Quantum energy of scalar vibrations on the diamond lattice with second neighbours at T = 1/10

The infinite diamond lattice with second neighbours has sites A and B in each cell (r₁,r₂,r₃). The bonds are A–A(1,0,0), A–A(0,1,0), A–A(0,0,1), A–A(1,−1,0), A–A(1,0,−1), A–A(0,1,−1), A–B, A–B(−1,0,0), A–B(0,−1,0), A–B(0,0,−1), B–B(1,0,0), B–B(0,1,0), B–B(0,0,1), B–B(1,−1,0), B–B(1,0,−1), B–B(0,1,−1) and their translates, where a bare letter means cell 0. Each site has one displacement u, with mass 4 on A and 1 on B. Bonds have energy ½κ(u − u′)², with κ = 1 on every bond. With ħ and Boltzmann's constant 1, bound W, the excess of the quantum over the classical mean energy per mode.

Bounds are rounded outwards (lower ones down, upper ones up), and the gaps between them come from the printed numbers.

W is the mean of g = T(y coth y − 1), y = 5√x, over the eigenvalues x = ω² of D, the matrix of force constants with each row divided by the mass of its site. As a sum of 2Tx/(x + ν²) over Matsubara frequencies ν, g(x) has derivatives of alternating sign. The absolute entries of D map the site weights (1, 4) to (11, 116), at most 29 times as much, so x ≤ 29.

Site A has twelve springs to mass 4 and four springs to mass 1, so Dᵢᵢ = 4 and (D²)ᵢᵢ = 4² + 12×1/16 + 4×1/4 = 71/4.
Site B has four springs to mass 4 and twelve springs to mass 1, so Dᵢᵢ = 16 and (D²)ᵢᵢ = 16² + 4×1/4 + 12×1 = 269.

For k = 0, 1, …, the moments mₖ = ⟨xᵏ⟩ begin 1, 10, 1147/8, 4745/2, 5294311/128, 94462175/128, 1708601113/128, 15605427925/64. The means of (29 − x)xᵏ begin 19, 1173/8, 14283/8, 3512409/128, 14768211/32, 515400981/64.

A Gauss, Radau or Lobatto rule replaces the spectrum by a few weighted nodes with the same moments up to order K, fixing none, one or both ends of x's range as nodes. The others are the roots of a polynomial that is orthogonal under the weight which vanishes at those ends. The rule integrates a Hermite interpolant of g, whose remainder has one sign, so rules with a node at 0 give lower bounds and the others upper bounds.
K = 1: Lobatto gives (19/29) g(0) + (10/29) g(29), so W ≥ 0.893.
   Gauss gives g(10), so W ≤ 1.482.
K = 2: Radau gives (347/1147) g(0) + (800/1147) g(1147/80), so W ≥ 1.250.
   Radau gives 0.8927 g(1173/152) + (347/3235) g(29) ≈ 1.151 + 0.278, so W ≤ 1.429.
K = 3: Lobatto gives (167/696) g(0) + 0.7158 g(207/17) + 0.04429 g(29) ≈ 0 + 1.177 + 0.115, so W ≥ 1.292.
   Gauss, from the roots of 2776x² − 60080x + 202791, gives 0.5619 g(4.184) + 0.4381 g(17.46) ≈ 0.5185 + 0.8715, so W ≤ 1.390.
K = 4: Radau, from the roots of x² − 23.184x + 95.150, gives 0.07026 g(0) + 0.5269 g(5.329) + 0.40280 g(17.855) ≈ 0 + 0.5555 + 0.8107, so W ≥ 1.366.
   Radau, from the roots of x² − 20.8957x + 67.2875, gives 0.53987 g(3.9771) + 0.4545 g(16.92) + 0.005640 g(29) ≈ 0.4843 + 0.8893 + 0.0146, so W ≤ 1.389.

Gaps are relative to the last row's midpoint, W ≈ 1.38, and some odd K are skipped.
K | W ≥ | W ≤ | gap/W
5 | 1.372 | 1.387 | 1.1%
6 | 1.3808 | 1.3859 | 0.37%
7 | 1.3815 | 1.3851 | 0.26%
8 | 1.3829 | 1.3850 | 0.15%
10 | 1.38391 | 1.38467 | 0.055%
12 | 1.38423 | 1.38458 | 0.025%
14 | 1.38434 | 1.38452 | 0.013%
16 | 1.384410 | 1.384496 | 0.0062%
These rules and 16 exact moments took 0.2 s. The Wigner–Kirkwood series begins with about 8.333 − 199.1 + 7846 − 341946 ≈ −334291, with growing terms. At K = 8, knowing only x ≤ 58 gives W ≤ 1.3851, and having no ceiling W ≤ 1.3851, which multiply the gap by 1.0 and 1.0.

Taking diagonal elements on A alone, with moments 1, 4, 71/4, 367/4, 40343/64, 201791/32, …, bounds its kinetic energy per coordinate: 0.493161 ≤ ⟨p²/2m⟩ ≤ 0.493200, where classically it is 1/20.